Enclosing the natural occupation numbers of chloroprene

Chloroprene, C₄H₅Cl, is the planar all-trans zigzag CH₂–C(Cl)–CH–CH₂, numbered 1 to 4 in that order, with Cl5 on C2. Its chain bonds lie in the yz plane at ±30° to +y, with the even atoms towards +z, and all its angles are 120°. It has C1–C2 = 1.35, C2–C3 = 1.47, C3–C4 = 1.35, C2–Cl5 = 1.75 and C–H = 1.09 Å. Ĥ is the Coulomb Hamiltonian of 6 π electrons (40 more are frozen) in 5 orbitals: π₁² π₂² π₃² of Hartree–Fock (RHF) in cc-pVDZ, and the 2 virtual π combinations closest to the STO-3G space. Its rounded integrals define a finite-basis problem, not the continuum one. Energies are in mEh, with totals counted from E(RHF) = −613.849 Eh. The Fock levels are π₁ −523 (53% on Cl5), π₂ −417 (40% on Cl5), π₃ −328 (35% on C1), π₄ 201 (34% on C1) and π₅ 358 (34% on C3). Percentages are uncertified weights of orbitals on atoms and, below, of vectors in excitations i → a of the RHF determinant (only the largest are listed).

ψ is the lowest of 50 ¹A′ states (in Cs), and n₁ ≥ … ≥ n₅ are the eigenvalues of its spin-summed one-electron density matrix. Given sharp floors L under its energy and β under the next level, bound them from the energies E and occupations of trial states φ: the normalized Møller–Plesset wavefunctions through a given order. Bounds are rounded outwards. Widths are taken from the printed bounds; other table entries, intermediate steps and diagnostics use unrounded values.

As an exception, sums of occupations come from their rounded bounds. The margin (±) from Weyl's inequality is rounded up.

The second ¹A′ level (25% π₂ → π₄), rounded down, is β = 280. A verified Cholesky factorization of Ĥ − β plus a rank-one term proves that only ψ lies below it (this step needs the whole matrix, and is not timed below). A converged Temple bound gives L ≈ −52.0083. By Eckart, the angle between φ and ψ has sin²θ ≤ (E − L)/(β − L). Half of any orbital's occupation is a probability, sin²α, and no measurement separates two states by more than their angle, so α moves by at most θ. By min–max this holds for each n_k.

Order 2 lies 2.6580 above L, so θ ≤ arcsin √(2.6580/332.008) ≈ 0.08960. Its n₄ = 0.0577 has α = 0.1707, so ψ's lies between 2 sin²(0.1707 − θ) and 2 sin²(0.1707 + θ), in [0.013, 0.133]. Its n₃ = 1.9445 has α = 1.4035, so ψ's lies between 2 sin²(1.4035 − θ) and 2 sin²(1.4035 + θ), in [1.870, 1.988]. Weyl's inequality with the trace distance gives only n₄ = 0.0577 ± 0.179, which does not even prove it positive. The last column divides by the uncertified true n₄ = 0.0940.
φ | dimension | ms to find φ | E − L | θ ≤ | true θ (uncertified) | n₃ of φ | of ψ | n₄ of φ | of ψ | width/n₄
RHF | 1 | <0.1 | 52.0 | 0.407 | 0.27 | 2 | [1.686, 2] | 0 | [0, 0.314] | 3.3
order 1 | 28 | 0.1 | 11.5 | 0.187 | 0.13 | 1.9743 | [1.824, 2] | 0.0268 | [0, 0.179] | 1.9
order 2 | 50 | 0.1 | 2.66 | 0.0896 | 0.063 | 1.9445 | [1.870, 1.988] | 0.0577 | [0.013, 0.133] | 1.3
order 3 | 50 | 0.2 | 0.623 | 0.0434 | 0.030 | 1.9264 | [1.890, 1.956] | 0.0766 | [0.046, 0.114] | 0.72
order 4 | 50 | 0.2 | 0.145 | 0.0209 | 0.014 | 1.9170 | [1.899, 1.933] | 0.0863 | [0.070, 0.105] | 0.37
order 6 | 50 | 0.3 | 0.00801 | 0.00492 | 0.0037 | 1.9106 | [1.9065, 1.9147] | 0.0928 | [0.0886, 0.0970] | 0.089
order 8 | 50 | 0.4 | 0.000589 | 0.00134 | 0.0012 | 1.9095 | [1.9084, 1.9107] | 0.0938 | [0.0927, 0.0950] | 0.024

With order 8's θ ≤ 0.00134:
occupation | φ's natural orbital | in φ | α | in ψ
n₁ | 64% π₁ | 1.9998 | 1.5605 | [1.99973, 1.99985]
n₂ | 66% π₂ | 1.9442 | 1.4029 | [1.9432, 1.9451]
n₃ | 97% π₃ | 1.9095 | 1.3565 | [1.9084, 1.9107]
n₄ | 100% π₄ | 0.0938 | 0.2184 | [0.0927, 0.0950]
n₅ | 100% π₅ | 0.0527 | 0.1630 | [0.0518, 0.0536]

The weak occupations, from n₄ on, add up to [0.1445, 0.1486], while 6 less the others gives [0.1443, 0.1487]. Between 0.02 and 1.98, a common rule for choosing active orbitals, lie n₂ to n₅, and provably no others. Lowering L by 0.1 would widen n₄ to [0.079, 0.110], by 1 to [0.052, 0.146] and by 10 to [0.004, 0.290].

Varying C2–C3, with new orbitals, order 8 gives:
C2–C3 | E − L | β − L | θ ≤ | n₃ of φ | of ψ | n₄ of φ | of ψ
1.30 Å | 0.00136 | 311 | 0.00210 | 1.8929 (π₃) | [1.8910, 1.8949] | 0.1107 (π₄) | [0.1087, 0.1127]
1.47 Å | 0.000589 | 332 | 0.00134 | 1.9095 (π₃) | [1.9084, 1.9107] | 0.0938 (π₄) | [0.0927, 0.0950]
1.60 Å | 0.000319 | 350 | 0.000956 | 1.9153 (π₃) | [1.9145, 1.9161] | 0.0874 (π₄) | [0.0866, 0.0882]
1.80 Å | 0.000181 | 375 | 0.000696 | 1.9191 (π₃) | [1.9185, 1.9197] | 0.0823 (π₄) | [0.0817, 0.0829]

So n₄ falls at each step from 1.30 Å to 1.80 Å.